Spectral gap of a quantum graph with 14 vertices and 17 wires

The wires are AB, AD, AI, BD, CF, IJ, JN of length 1; AC, BE, CJ, DI, EH, EK, FG, FL, GI, GM of length 2. The Hamiltonian is −d²/dx², with ψ continuous and outgoing slopes that add up to zero at each vertex, so λ₁ = 0. Bound the gap λ₂. Which wire's length matters most?

Bounds are rounded outwards (lower ones down, upper ones up). Percentages and ratios come from the printed bounds.

Cutting BE, EH, EK, FL, GM or JN disconnects the graph, so rearrangement compares it only with an interval of the same length 27 (Nicaise): λ₂ ≥ π²/729 ≥ 0.0135.

From above, take ψ linear on each wire, with A = 0, B = 2, C = −3, D = 0, E = 10, F = −5, G = −5, H = 12, I = −2, J = −3, K = 12, L = −6, M = −6, N = −3.

wire | ℓ | ∫ψ′² | ∫ψ | ∫ψ²
AB | 1 | 4 | 1 | 4/3
AC | 2 | 9/2 | −3 | 6
AD | 1 | 0 | 0 | 0
AI | 1 | 4 | −1 | 4/3
BD | 1 | 4 | 1 | 4/3
BE | 2 | 32 | 12 | 248/3
CF | 1 | 4 | −4 | 49/3
CJ | 2 | 0 | −6 | 18
DI | 2 | 2 | −2 | 8/3
EH | 2 | 2 | 22 | 728/3
EK | 2 | 2 | 22 | 728/3
FG | 2 | 0 | −10 | 50
FL | 2 | 1/2 | −11 | 182/3
GI | 2 | 9/2 | −7 | 26
GM | 2 | 1/2 | −11 | 182/3
IJ | 1 | 1 | −5/2 | 19/3
JN | 1 | 0 | −3 | 9
all | 27 | 65 | −5/2 | 2483/3

With its mean removed, λ₂ ≤ 65/(2483/3 − (−5/2)²/27) = 7020/89363 ≤ 0.07856.

On all such functions, ∫ψ′² − 0.075∫ψ² has the diagonal (3.375, 2.4, 1.875, 2.4, 1.35, 1.875, 1.35, 0.45, 2.85, 2.4, 0.45, 0.45, 0.45, 0.975) and the off-diagonals −1.0125 for ℓ = 1 and −0.525 for ℓ = 2. Of its pivots 3.38, 2.10, 1.78, 1.23, 1.13, 1.28, 1.13, 0.205, 0.925, 0.348, −1.33, 0.183, 0.098, 0.113, one is negative, so these functions' gap exceeds 0.075. The rest of a general ψ vanishes at the vertices, adds its energy without a cross term, and costs at least π²/4. By Cauchy–Schwarz, 1/λ₂ ≤ 1/0.075 + 4/π², so λ₂ ≥ 0.07278. Dividing the wires into equal elements, the same two arguments give:

length | nodes | lower | upper | width/upper | time
1 | 24 | 0.07445 | 0.07502 | 0.76% | 2 ms
1/2 | 51 | 0.07452 | 0.07467 | 0.20% | 4 ms
1/4 | 105 | 0.074545 | 0.074581 | 0.048% | 7 ms
1/8 | 213 | 0.0745503 | 0.0745592 | 0.012% | 30 ms

On a wire of length ℓ, a solution of energy k² is fixed by its end values, which allows an exact count. The number of levels below k² is Σ⌊kℓ/π⌋ plus the number of negative Gaussian pivots of the vertex matrix with diagonal Σ cot kℓ and off-diagonals −1/sin kℓ.

Here every kℓ is below π, so only the pivots count.

k | pivots, A to N | count
0.27304 | 12.4, 7.67, 6.52, 4.51, 4.11, 4.68, 4.14, 0.741, 3.34, 1.14, −5.68, 0.651, 0.308, 0.00041 | 1
0.27305 | 12.4, 7.67, 6.52, 4.51, 4.11, 4.68, 4.14, 0.741, 3.34, 1.14, −5.69, 0.651, 0.308, −0.0017 | 2

The count alone gives 0.0745508 ≤ λ₂ ≤ 0.0745564, and its lower bound is 5.5 times the first one.

Shortening a wire cannot lower λ₂. Here each in turn loses a length of 1/2.

wire | trial ψ at its vertices | new λ₂ ≥ | new λ₂ ≤ | change of midpoint
BE | 2, 10 | 0.086933 | 0.086934 | +17%
AC | 0, −3 | 0.076358 | 0.076359 | +2.4%
GI | −5, −2 | 0.076366 | 0.076367 | +2.4%
AB | 0, 2 | 0.079575 | 0.079577 | +6.7%
AI | 0, −2 | 0.076465 | 0.076466 | +2.6%
BD | 2, 0 | 0.077155 | 0.077157 | +3.5%
CF | −3, −5 | 0.076366 | 0.076367 | +2.4%
DI | 0, −2 | 0.075514 | 0.075515 | +1.3%
EH | 10, 12 | 0.080912 | 0.080913 | +8.5%
EK | 10, 12 | 0.080912 | 0.080913 | +8.5%
FL | −5, −6 | 0.075828 | 0.075829 | +1.7%
GM | −5, −6 | 0.075831 | 0.075832 | +1.7%
IJ | −2, −3 | 0.075254 | 0.075255 | +0.94%
AD | 0, 0 | 0.074938 | 0.074939 | +0.52%
CJ | −3, −3 | 0.075080 | 0.075081 | +0.71%
FG | −5, −5 | 0.075630 | 0.075632 | +1.4%
JN | −3, −3 | 0.074899 | 0.074900 | +0.46%

Among these, the largest rise is 17%, for BE.